A particle in a polyiamond of 34 triangles

·· ·· ▲A ▼B ▲C ▼D ▲E ·· ▲F ·· ·· ··
▼G ▲H ▼I ▲J ▼K ▲L ▼M ▲N ▼O ▲P ·· ··
▲Q ▼R ▲S ▼T ▲U ▼V ▲W ▼X ▲Y ▼Z ▲a ··
▼b ▲c ▼d ▲e ·· ·· ·· ·· ·· ·· ▼f ▲g
·· ▼h ·· ·· ·· ·· ·· ·· ·· ·· ·· ··

These equilateral triangles of side 1 are joined along their common edges. Bound the lowest eigenvalue λ₁ of the continuum −∇² with hard walls. Then enclose the next levels.

Bounds are rounded outwards (lower ones down, upper ones up), and the tabulated levels μ are rounded down. Gaps and ratios come from the printed bounds.

The area is 17√3/2, so Faber–Krahn gives λ₁ ≥ 1.234. Along the three lattice directions, chord lengths ℓ are at most (6, 5, 3) in S and T; (5, 5, 3) in J and K; (6, 4, 3) in R. Each chord costs at least π²/ℓ², |∇ψ|² is 2/3 of the three squared derivatives' sum, and no triangle, listed or not, has a smaller Σ1/ℓ² than the first, so λ₁ ≥ (2π²/3)(1/36 + 1/25 + 1/9) ≥ 1.177.

Crouzeix–Raviart functions are linear on each triangle and match only at edge midpoints. Their lowest level μ obeys μu = 16u − 4s, where s sums u over the other edges of an edge's two triangles. By Collatz–Wielandt, the largest s/u for any positive u on the 40 inner edges bounds μ from below:

edge | u | s | s/u ≤
AB | 23 | 44 + 36 = 80 | 3.479
AI | 44 | 23 + 57 + 76 = 156 | 3.546
BC | 36 | 23 + 35 + 67 = 125 | 3.473
CD | 35 | 36 + 67 + 21 = 124 | 3.543
CK | 67 | 36 + 35 + 86 + 80 = 237 | 3.538
DE | 21 | 35 + 39 = 74 | 3.524
EM | 39 | 21 + 66 + 50 = 137 | 3.513
FO | 15 | 34 + 17 = 51 | 3.400
GH | 31 | 57 + 51 = 108 | 3.484
HI | 57 | 44 + 31 + 51 + 76 = 202 | 3.544
HR | 51 | 31 + 57 + 35 + 58 = 181 | 3.550
IJ | 76 | 44 + 57 + 86 + 81 = 268 | 3.527
JK | 86 | 67 + 76 + 81 + 80 = 304 | 3.535
JT | 81 | 76 + 86 + 69 + 55 = 286 | 3.531
KL | 80 | 67 + 86 + 66 + 65 = 284 | 3.550
LM | 66 | 39 + 80 + 65 + 50 = 234 | 3.546
LV | 65 | 80 + 66 + 45 + 39 = 230 | 3.539
MN | 50 | 39 + 66 + 34 + 38 = 177 | 3.540
NO | 34 | 15 + 50 + 38 + 17 = 120 | 3.530
NX | 38 | 50 + 34 + 28 + 22 = 134 | 3.527
OP | 17 | 15 + 34 + 10 = 59 | 3.471
PZ | 10 | 17 + 11 + 7 = 35 | 3.500
QR | 35 | 51 + 15 + 58 = 124 | 3.543
Qb | 15 | 35 + 17 = 52 | 3.467
RS | 58 | 51 + 35 + 69 + 51 = 206 | 3.552
ST | 69 | 81 + 58 + 51 + 55 = 245 | 3.551
Sd | 51 | 58 + 69 + 30 + 23 = 180 | 3.530
TU | 55 | 81 + 69 + 45 = 195 | 3.546
UV | 45 | 65 + 55 + 39 = 159 | 3.534
VW | 39 | 65 + 45 + 28 = 138 | 3.539
WX | 28 | 38 + 39 + 22 = 99 | 3.536
XY | 22 | 38 + 28 + 11 = 77 | 3.500
YZ | 11 | 10 + 22 + 7 = 39 | 3.546
Za | 7 | 10 + 11 + 3 = 24 | 3.429
af | 3 | 7 + 1 = 8 | 2.667
bc | 17 | 15 + 30 + 14 = 59 | 3.471
cd | 30 | 51 + 17 + 14 + 23 = 105 | 3.500
ch | 14 | 17 + 30 = 47 | 3.358
de | 23 | 51 + 30 = 81 | 3.522
fg | 1 | 3 | 3.000

So μ ≥ 16 − 4×103/29 = 52/29, from RS. Liu's bound 1/λ₁ ≤ 1/μ + (0.1893h)² allows for what such functions miss on triangles of side h. With h = 1 it gives λ₁ ≥ 1.684. From above, take a continuous piecewise linear ψ with these values on the lattice with h = 1/2, where dots lie on the wall:

             ·   ·   ·   ·   ·       ·
           ·   6   9   9   6   ·   ·   ·
 ·   ·   ·   9  15  17  15   9   ·   2   ·
   ·   3  10  16  20  20  16  10   5   3   ·
     ·   8  14  18  18  17  13   8   5   2   ·
   ·   5  10  11  11  11   9   7   4   2   1   ·
 ·   2   5   6   ·   ·   ·   ·   ·   ·   ·   0   ·
   ·   2   3   2   ·                       ·   0   ·
     ·   1   ·   ·   ·                       ·   ·   ·
       ·   ·
         ·

With Σψ² = 4875 and Σψψ′ = 12660 over neighbouring pairs, λ₁ ≤ 32(14625 − 12660)/(14625 + 12660) ≤ 2.305. On finer meshes, the same two methods give:

h | edges | μ | lower | upper | gap/upper | time
1/2 | 182 | 2.034 | 1.997 | 2.293 | 13% | 10 ms
1/4 | 772 | 2.097 | 2.087 | 2.190 | 4.7% | 30 ms
1/8 | 3176 | 2.1217 | 2.119 | 2.157 | 1.8% | 60 ms
1/16 | 12880 | 2.131 | 2.130 | 2.145 | 0.70% | 0.8 s (also bounding λ₂ to λ₉)

The finest mesh also proves λ₂ ≥ ρ = 3.58. For a normalized trial state u of energy Λ < ρ and a field σ with div σ = −Λu, let η² = ∫|σ − ∇u|². Lehmann–Goerisch gives 1/λ₁ ≤ 1/Λ + ρη²/(Λ²(ρ − Λ)).

degree | triangles | η² | lower | upper Λ | gap/upper | time
2 | 136 | 0.025 | 2.094 | 2.156 | 2.9% | 10 ms
4 | 136 | 0.0062 | 2.126 | 2.142 | 0.75% | 20 ms
2 | 256, graded | 0.0037 | 2.1316 | 2.1408 | 0.43% | 10 ms
4 | 376, graded | 2.94×10⁻⁵ | 2.137470 | 2.1375437 | 0.0034% | 40 ms

With λ₆ ≥ 8.83 and five trial states of degree 4, the matrix form of the same bound gives:

level | Liu, h = 1/16 | lower | upper | upper over λ₁'s
2 | 3.589 | 3.60684 | 3.60709 | 1.69
3 | 4.796 | 4.81164 | 4.81188 | 2.25
4 | 6.458 | 6.47429 | 6.47450 | 3.03
5 | 7.236 | 7.25150 | 7.25171 | 3.39